A strict-correlation bound on the ground state of three electrons hopping on 8 sites of a diamond lattice

A finite lattice model has three spin-polarized electrons, at most one per site. With coordinates in units of 1/√3, the sites are A (1,4,0), B (2,3,1), C (4,5,1), D (1,2,2), E (3,4,2), F (2,1,3), G (0,3,3), H (1,0,4). The Coulomb pair energy 60/r is rounded to w = 60, 37, 31, 24, 21, 18, 16 at squared distances r² = 1, 8/3, 11/3, 19/3, 8, 32/3, 43/3. A uniform field, adding 6 per unit of the first coordinate, gives the rounded site energies v = A 6, B 12, C 24, D 6, E 18, F 12, G 0, H 6. With n_i counting the particles on site i, the Hamiltonian is Ĥ = T + Σ v_i n_i + W, where W is the total repulsion and T hops with amplitude −t = −3 along the bonds AB, BD, BE, CE, DF, DG, FH. E₀ is its lowest eigenvalue.

Bounds are rounded outwards (lower ones down, upper ones up). Gaps come from the printed numbers.

The pair energies are
   B  C  D  E  F  G  H
A 60 31 37 37 24 31 18
B    37 60 60 37 37 24
C       24 60 21 21 16
D          37 60 60 37
E             31 31 21
F                37 60
G                   31

Upper bounds. Without hopping, the best configuration (list of occupied sites) is AGH, with repulsion 31 + 18 + 31 = 80 and site energy 12, so E₀ ≤ 92. A trial vector from diagonalizing 56 states gives E₀ ≤ 90.5202, with ⟨n⟩ = A 0.97, B 0.03, C 0.0003, D 0.03, E 0.001, F 0.03, G 0.97, H 0.97. Gaps are relative to the 1.4798 that hopping gains.

Lower bounds. For any potential u, Ĥ = (T + Σ (v_i + u_i) n_i) + (W − Σ u_i n_i). The first part describes free fermions, and is at least the sum of its lowest filled levels, which are rounded down here. The second is classical, and is at least its minimum over the 56 configurations.
1. Take u = 0. The filled levels sum to −1.4986 + 3.7561 + 4.7075 = 6.9650. The classical minimum is 65, at ACH. So E₀ ≥ 71.9650 (gap 1254%).
2. Take u = −v, which leaves bare hopping. The filled levels sum to −6.2859 − 4.0671 − 2.2130 = −12.5660. The classical minimum is 80 + 12 = 92, at AGH. So E₀ ≥ 79.4340 (gap 749%).
3. Take the mean field of the trial occupations, Σ_{j≠i} w_ij ⟨n_j⟩, rounded and shifted: u = (0, 69, 17, 83, 39, 69, 13, 0). The filled levels sum to 5.8796 + 5.8801 + 12.8813 = 24.6410. The classical minimum is 157 − 221 = −64, at BDF (tied with CDF). So E₀ ≥ −39.3590 (gap 8777%).
4. Maximize over u, which is Kohn–Sham theory with the strictly correlated functional, and round: u = (15, 27, 0, 34, 18, 28, 22, 16). The filled levels sum to 20.4748 + 21.4179 + 21.5771 = 63.4698. The classical minimum is 92 − 65 = 27, at ADH (tied with AEH, AFG, AGH, BGH, CDH, DEH and EGH). So E₀ ≥ 90.4698 (gap 3.4%).

Before u is rounded, mixtures of the free ground states and of the classical minima share one density, A 0.97, B 0.03, C 0.001, D 0.03, E 0.002, F 0.03, G 0.97, H 0.97 (uncertified). The determinant of the filled levels is itself a trial state, with energy at most 90.6. The gap of 0.0504 has two sources: the trial vector lies 0.0235 above step 4's sum of levels and 0.0269 above its classical minimum. Five of the vector's likeliest configurations are
configuration | repulsion W | Σu | W − Σu above its minimum | probability
AGH | 31 + 18 + 31 = 80 | 53 | 0 | 0.922
BGH | 37 + 24 + 31 = 92 | 65 | 0 | 0.026
ADH | 37 + 18 + 37 = 92 | 65 | 0 | 0.025
AFG | 24 + 31 + 37 = 92 | 65 | 0 | 0.024
EGH | 31 + 21 + 31 = 83 | 56 | 0 | 0.0011

Changing the hopping, with u optimized anew and each gap relative to that hopping's gain:
t | E₀ ≥, with u = 0 | E₀ ≥, best u | E₀ ≤ | gap
1 | 76.2 | 91.83295 | 91.83361 | 0.40%
3 | 71.9 | 90.4698 | 90.5202 | 3.4%
10 | 48.0 | 74.23 | 76.77 | 17%
30 | −30.8 | −1.99 | 4.48 | 7.4%
100 | −320.4 | −290.53 | −282.87 | 2.0%